Boundary terms in a cluster bound for the attractive Hubbard model on the anisotropic triangular lattice at n = 1/4

Spin-½ electrons move on an infinite two-dimensional lattice. The bond vectors, in the lattice basis, are of two types:
  α (sides): (1,0), (0,1), with t = 1
  β (one diagonal): (1,1), with t = 0.8
Each site has six bonds.

  H = −Σ_bonds t T_ij + Σ_sites U d_i,

with T_ij = Σ_σ (c†_iσ c_jσ + h.c.), n_i = n_i↑ + n_i↓ and d_i = n_i↑ n_i↓. Here U = −6. There are n = 1/4 electrons per site, and e is the ground-state energy per site.

Take the cluster 00 01 10 11 12 21, with sites numbered 1 to 6 in that order. Sites are named by position, so 10 is the site at (1,0). Which equalities between the means of equivalent operators raise its lower bound on e most, starting from equal weights?

Bounds are rounded outwards (lower ones down, upper ones up), and a tiny safety margin can shift even round values. Gaps and percentages come from the printed numbers.

Averaging a ground state over the lattice's symmetries keeps its energy and gives equivalent terms equal means. So if a cluster operator h has the same total coefficient, for each type of term, as one cell of H − μ Σ n_i, then e − 0.25μ = ⟨h⟩, which is at least the lowest level λ of h over all sectors of particle number and Sᶻ. Each bound has its own best μ, and a cluster's means refer to a mixture of the lowest states of h with the right density. The cluster has the bonds α 12 13 24 34 45 46, β 14 25 36. Equal weights give
  h = −(1/3)(T_12 + T_13 + T_24 + T_34 + T_45 + T_46) − (4/15)(T_14 + T_25 + T_36) − (d_1 + d_2 + d_3 + d_4 + d_5 + d_6) − μ[(1/6)(n_1 + n_2 + n_3 + n_4 + n_5 + n_6)],
and e ≥ −1.7351 at μ ≈ −6.94. The largest sector has 400 states. Some of the means that should agree are (uncertified)
  d_1 0.042, d_2 0.038, d_4 0.157, d_5 0.011;
  T_12 0.452, T_24 0.694, T_45 0.483;
  T_14 0.716, T_25 0.301;
  n_1 0.245, n_2 0.228, n_4 0.585, n_5 0.107.

Upper bounds come from trial states. Uncorrelated sites, filled at random so as to minimize just the on-site terms, have energy −0.75. A BCS state (on-site pair amplitudes up to 0.18) gives e ≤ −1.2408. Separate strips holding 5/6 of the bonds, in matrix-product states of bond dimension 50, give e ≤ −1.2069. A gap is the distance from a lower bound to −1.2408, relative to the energy −0.75 + 1.2408 = 0.4908 gained over the uncorrelated sites.

If operators F and G are equivalent in the lattice, a multiple of F − G may be added to h, and the best one forces ⟨F⟩ = ⟨G⟩. Below, operators are averaged over the permutations generated by (2 3)(5 6). We write X_ij = Σ_σ (c†_iσ c_jσ + h.c.) n_i,−σ and Y_ij = Σ_σ (c†_iσ c_jσ + h.c.)(n_i,−σ − n_j,−σ)². For the five types of operator whose means disagree most, among simple ones on up to three orbitals, imposing just the most violated relation gives
  n_4 − n_5, with mean 0.478: e ≥ −1.6102;
  T_14 − T_25, with mean 0.415: e ≥ −1.6834;
  Y_14 − Y_25, with mean 0.328: e ≥ −1.6934;
  X_41 − X_52, with mean 0.250: e ≥ −1.6661;
  T_24 − T_12, with mean 0.242: e ≥ −1.7100.
Each step below makes such trials and keeps the best, reoptimizing all coefficients. An arrow is a translation, and ~ another symmetry.
step | F | G | their sites | ⟨F⟩, ⟨G⟩ before | both after | lower bound | its rise as a share of the starting gap
1 | n_4 | n_5 | 11 → 12 | 0.585, 0.107 | 0.254 | −1.6102 | 25%
2 | X_54 | X_45 | 12 11 ~ 11 12 | 0.135, 0.102 | 0.110 | −1.5939 | 3.3%
3 | X_25 | X_41 | 01 12 ~ 11 00 | 0.127, 0.103 | 0.113 | −1.5926 | 0.3%
4 | Y_56 | Y_23 | 12 21 → 01 10 | 0.226, 0.177 | 0.195 | −1.5915 | 0.2%
5 | X_12 | X_24 | 00 01 ~ 01 11 | 0.123, 0.100 | 0.104 | −1.5906 | 0.2%
6 | X_52 | X_14 | 12 01 ~ 00 11 | 0.124, 0.103 | 0.113 | −1.5894 | 0.2%
7 | T_14 | T_25 | 00 11 → 01 12 | 0.478, 0.464 | 0.472 | −1.5890 | 0.1%
8 | n_2 | n_1 | 01 → 00 | 0.253, 0.247 | 0.250 | −1.5885 | 0.1%

At step 2 the largest mismatch, 0.050 between T_23 and T_56, would have gained 0.0006, against 0.0163 for the one kept. Steps 2, 3, 4, 5 and 6 bring in operators that h did not contain. Rounded to three decimals, the final certificate, at μ = −6.354, adds to h
  0.961(n_4 − n_5) + 0.843(X_54 − X_45) + 0.3(X_25 − X_41) + 0.066(Y_56 − Y_23) + 0.256(X_12 − X_24) + 0.172(X_52 − X_14) + 0.183(T_14 − T_25) + 0.157(n_2 − n_1).
With 0, 1, 2, … electrons the lowest levels are about 0.000, 0.09, 0.00008, 0.23, 0.08, 0.57, 0.56, 1.57, 1.86, 2.93, 3.20, 5.18, 6.71. The proved minimum gives e ≥ −0.0001 − 6.354 × 0.25 = −1.5886. A separate certificate, not shown, has less rounded coefficients, and its own minimum over all particle numbers gives −1.5885.

Optimizing the weights of H's terms imposes 9 relations and gives −1.5885. Whole families, with S_i the spin at i, P_ij = c†_i↑ c†_i↓ c_j↓ c_j↑ + h.c., S_ij = ½ c†_i σ c_j + h.c. (σ being the Pauli matrices) and R_kij = c†_k↑ c†_k↓ (c_i↓ c_j↑ + c_j↓ c_i↑) + h.c., add next to nothing to that. The trials were of T_ij, n_i n_j, S_i·S_j, P_ij, X_ij, Y_ij, n_i d_j, d_i d_j, n_k T_ij, S_k·S_ij, R_kij, d_k T_ij, n_k n_i n_j, n_k S_i·S_j and d_k S_i·S_j, alone and in combination.

The gap 0.3477 of the best bound splits among the terms of H by the difference of their uncertified means:
term | coefficient per site | mean in the bound | in the best trial state | part of the gap
d_i | −6 | 0.04501 | 0.04907 | −0.024
T_ij on α bonds | −2 | 0.46943 | 0.34216 | 0.255
T_ij on β bonds | −0.8 | 0.47439 | 0.32763 | 0.117

Result: −1.5885 ≤ e ≤ −1.2408, a gap of 71%. The lower bound comes from the separate certificate for step 8.